Anharmonic zero-point energy of bromodifluoroborane

In dimensionless normal coordinates q ∈ ℝ⁶, without rotational and Coriolis terms, model bromodifluoroborane (SMILES FB(F)Br) by H = Σωᵢ(pᵢ² + qᵢ²)/2 + V₃ + V₄ + 0.08Σqᵢ⁶, with pᵢ = −i∂ᵢ. In cm⁻¹, ω₁ = 1422 (B–F stretch), ω₂ = 1199 (B–F stretch), ω₃ = 625 (mixed), ω₄ = 562 (bend), ω₅ = 349 (mixed) and ω₆ = 295 (bend), and

V₃ = −191q₁²q₂ − 34q₁²q₃ + 54q₁q₃q₆ − 18q₂³ − 76q₂²q₃ + 22q₂q₃q₅ + 49q₂q₄² + 14q₂q₅² + 21q₂q₆² − 11q₃³ − 12q₃²q₅ + 17q₃q₄² − 20q₃q₅²,
V₄ = 3.9q₁⁴ + 21q₁²q₂² + 15q₁²q₂q₃ − 4.3q₁²q₃² − 15q₁²q₄² − 2.4q₁²q₅² − 5.7q₁²q₆² + 0.15q₂⁴ + 2.7q₂²q₃² − 11q₂²q₄² − 0.47q₂²q₅² − 3.9q₂²q₆² + 0.29q₃⁴ − 0.43q₃²q₄² + 3q₃²q₅² − 0.9q₃²q₆² + 1.5(q₄⁴ + q₄²q₆²) + 0.51q₄²q₅² − 0.57q₅²q₆² + 0.16q₆⁴.

These are the leading terms, rounded, of a fit to B3LYP/def2-TZVPP gradients, and the sextic wall is added by hand. Bound the lowest eigenvalue E. All claims are about this model, not about experiment.

Bounds, including any figure marked "at least", are rounded outwards (lower ones down, upper ones up), and the threshold for t is rounded up. Widths and percentages come from the printed numbers.

The wall is needed. Without it, the potential along q = t(1, 0, 1, 0, 0, 0) is 1023.5t² − 45t³ − 0.11t⁴, negative beyond t = 21.7, so a wave packet moved out there has arbitrarily low energy.

The harmonic ground state has energy 2226, plus ¾(3.9 + 0.15 + 0.29 + 1.5 + 0.16) + ¼(21 − 4.3 − 15 − 2.4 − 5.7 + 2.7 − 11 − 0.47 − 3.9 − 0.43 + 3 − 0.9 + 0.51 + 1.5 − 0.57) = 0.51 from V₄ and 0.9 from the wall. So E ≤ 2227.41. At second order, V₃'s mean slopes lower this by 80.5²/2398 + 73²/1250 + 6²/698 = 7.02, and its three-quantum states by 3.60 (2.26 from q₁²q₂). The result, 2216.79, is no bound.

For polynomials Wᵢ(q), ‖(∂ᵢ + Wᵢ)ψ‖² ≥ 0 says that pᵢ² ≥ ∂ᵢWᵢ − Wᵢ². So E ≥ L if the potential plus Σωᵢ(∂ᵢWᵢ − Wᵢ²)/2 − L is a sum of squares. A semidefinite program finds W and Gram matrices of sizes 36, 26, 14 and 8, which are then made exact and checked. The slack is the distance from L to the best upper bound, 2216.85, relative to the 10.6 by which the harmonic state lies above that.

terms in Wᵢ | coefficients | L | slack | time
linear | 17 | 1380.9 | 7890% | 600 ms
linear, and qᵢ², qᵢ³ | 26 | 1976.5 | 2270% | 700 ms
any quadratic (without qᵢ³) | 62 | 1922.7 | 2780% | 600 ms
cubic in qᵢ and one other mode | 102 | 2186.5 | 286% | 700 ms
any cubic | 174 | 2215.2 | 16% | 1.3 s

Ritz's method gives E ≤ 2220.44 with up to 2 quanta (28 states), 2216.87 with up to 4 quanta (210 states) and 2216.85 with up to 6 quanta (924 states). Up to 10 quanta change none of these digits.

The last certificate's largest terms are

W₁ ≈ 0.998q₁ − 0.097q₁q₂ + 0.021q₃q₆ − 0.02q₁q₃
W₂ ≈ 0.996q₂ − 0.059 − 0.049q₂q₃ − 0.043q₁²
W₃ ≈ 0.996q₃ − 0.086 − 0.029q₂² + 0.024q₁q₆
W₄ ≈ 0.998q₄ + 0.039q₂q₄ + 0.02q₃q₄ − 0.014q₁²q₄
W₅ ≈ q₅ − 0.03q₃q₅ + 0.017q₂q₅ + 0.015q₂q₃
W₆ ≈ 0.997q₆ + 0.03q₁q₃ + 0.028q₁q₂ + 0.022q₂q₆

To first order, −191q₁²q₂ calls for 2·(−191)/4043 = −0.094 as the coefficient of q₁q₂ in W₁; the optimum has −0.097. The dual program is a relaxation: it minimizes the energy over moments of q that obey just these inequalities. The next table gives the fall in L when one Wᵢ alone is kept linear, and uncertified moments for linear W / cubic W / the best Ritz state.

mode | loss | ⟨q⟩ | ⟨q²⟩ | ⟨q⁴⟩
1 (1422) | 140 | 0 | 0.933 / 0.508 / 0.507 | 47.46 / 0.66 / 0.77
2 (1199) | 89 | 0.017 / 0.068 / 0.067 | 0.765 / 0.513 / 0.512 | 24.49 / 0.73 / 0.79
3 (625) | 11 | 0.028 / 0.118 / 0.118 | 0.857 / 0.519 / 0.518 | 25.84 / 0.81 / 0.81
4 (562) | 0.65 | 0 | 0.916 / 0.504 / 0.503 | 39.89 / 0.77 / 0.76
5 (349) | 0.17 | −0.002 / 0.018 / 0.017 | 0.520 / 0.502 / 0.502 | 9.57 / 0.76 / 0.75
6 (295) | 0.16 | 0 | 0.923 / 0.506 / 0.505 | 30.67 / 0.77 / 0.76

Of the first row's slack, the second row (one-mode terms) removes 71%, and the fourth (those and pairs of modes) 96%. For this model of bromodifluoroborane, 2215.2 ≤ E ≤ 2216.85, a width of 0.074% of E. The harmonic value 2226 is too high by at least 9.1, and the second-order one is not excluded. With the wall raised from 0.08, the same methods give [2216.9, 2218.8] (width 1.9) at 0.24 and [2221.1, 2225.1] (width 4.0) at 0.8.

Gaps and ratios use the printed bounds unless stated. Intermediate decimals and uncertified values are each rounded from full precision. The final lower bound is the row 'any cubic', and needs its whole certificate, not just the terms printed.